Temple's bound with a proved gap for an 11-site piece of the triangular lattice in the Hubbard model

The sites, with one orbital each, lie on a triangular grid:

 1   2
   3   4   5
 6   7       8   9
      10  11

The 15 nearest-neighbour bonds are 1–2–3–4–5, 6–7, 8–9, 10–11, 1–3, 2–4, 3–6, 3–7, 4–7, 5–8, 7–10 and 8–11. The Hamiltonian is H = −t Σ hᵢⱼ + U Σ nᵢ↑nᵢ↓, where hᵢⱼ = Σσ (c†ᵢσ cⱼσ + h.c.) hops along a bond. Here t = 1 and U = 2, so energies are in units of t.

With five electrons and total spin 1/2, this finite lattice model has 5,445 multiplets, with energies E₀ ≤ E₁ ≤ …. We bound E₀ from both sides, using only products of the Hamiltonian with vectors.

Bounds are rounded outwards: lower ones (including Temple's ρ) down, and upper ones (the mean energies) up. Differences and percentages come from the printed numbers.

Temple's inequality says that a state with mean energy m and variance σ² gives E₀ ≥ m − σ²/(ρ − m), provided that m < ρ ≤ E₁. It follows from ⟨(H − E₀)(H − ρ)⟩ ≥ 0. A Ritz value for E₁ is an upper bound, so it can't serve as ρ. But the repulsion is positive, so no level Eⱼ falls as U grows, and at U = 0 all are known. The one-electron levels are −3.3489, −1.8755, −1.3317, −0.7518, −0.4632, 0.2528, 0.7138, 1.2418, 1.5505, 1.7368 and 2.2755. Listing their occupations from the lowest up, the free doublets begin:

level | occupations | energy
E₀ | 221 | −11.7805
E₁ | 212 | −11.2367
E₂ | 2201 | −11.2006
E₃ | 22001 | −10.9120
E₄–E₅ | 2111 | −10.6568
E₆–E₇ | 21101 | −10.3682

The free E₁ gives ρ = −11.237, but at U = 2 the best trial state has m = −10.825419, which is above it. So start from E₆ ≥ −10.369 and raise U in steps, with the start and the steps planned from the numerical low spectrum up to the final U. Eⱼ ≥ x means that at most j levels lie below x, so finding i of them in a window under x leaves at most j − i below the window, there and at all larger U. Residuals verify each value to 10⁻⁴ (0.1 s in all, without the planning).

U | known | eigenvalues found below that | conclusion
0.45 | E₆ ≥ −10.369 | −10.3952, −10.4121 | E₄ ≥ −10.413
0.95 | E₄ ≥ −10.413 | −10.4261 | E₃ ≥ −10.427
1.55 | E₃ ≥ −10.427 | −10.4412 | E₂ ≥ −10.442
1.75 | E₂ ≥ −10.442 | −10.4457 | E₁ ≥ −10.446

So ρ = −10.446 is valid at U = 2, whereas such a chain from E₃ or E₄ is estimated to end near −10.97 or −10.74. The trial states are Lanczos vectors grown from the free ground doublet, which has Σ⟨nᵢ↑nᵢ↓⟩ = 0.0188 + 0.0476 + 0.0972 + 0.0443 + 0.0349 + 0.0164 + 0.0689 + 0.1684 + 0.0152 + 0.0320 + 0.0602 = 0.6039, and so m ≈ −11.7805 + 2×0.6039. The tridiagonal matrix begins with −10.57, −3.16, −2.13, 0.75, −0.46 on its diagonal and 1.27, 2.76, 4.68, 5.09 beside it. Lehmann's bound is Temple's for the vector of the same Krylov space that makes it highest. Widths are shares of the 0.252 that m gains in all.

Lanczos steps | m ≥ E₀ | σ² | ρ − m | Temple | width | Lehmann | width
0 | −10.573 | 1.61 | 0.127 | −23.3 | 5050% | −23.3 | 5050%
1 | −10.784 | 0.206 | 0.338 | −11.40 | 244% | −11.33 | 217%
2 | −10.811 | 0.0751 | 0.365 | −11.02 | 83% | −10.96 | 59%
3 | −10.820 | 0.0254 | 0.374 | −10.888 | 27% | −10.866 | 18%
4 | −10.823 | 0.00796 | 0.377 | −10.845 | 8.7% | −10.838 | 6.0%
6 | −10.8250 | 0.00130 | 0.3790 | −10.8285 | 1.4% | −10.8271 | 0.83%
8 | −10.82530 | 0.000332 | 0.37930 | −10.82618 | 0.35% | −10.82573 | 0.17%
10 | −10.825378 | 0.000116 | 0.379378 | −10.82569 | 0.12% | −10.82550 | 0.048%
12 | −10.825406 | 0.000046 | 0.379406 | −10.82553 | 0.049% | −10.825445 | 0.015%
15 | −10.825419 | 0.0000096 | 0.379419 | −10.825445 | 0.010% | −10.825427 | 0.0032%

Taking E₀ ≈ −10.825419, after two steps the upper bound is off by 0.014 and Temple's by 0.19. The inequality allows the admixed states to sit at ρ, 0.379 above E₀, while their typical excitation energy σ²/(m − E₀) is 0.0751/0.014 ≈ 5.4. The numerical E₁ ≈ −10.362 in place of ρ would narrow Temple's last bracket by a factor of 1.22. Temple's last bound is −10.825445, and Lehmann's best gives −10.825427 ≤ E₀ ≤ −10.825419. This doublet is nondegenerate, with the next at least 0.379419 higher.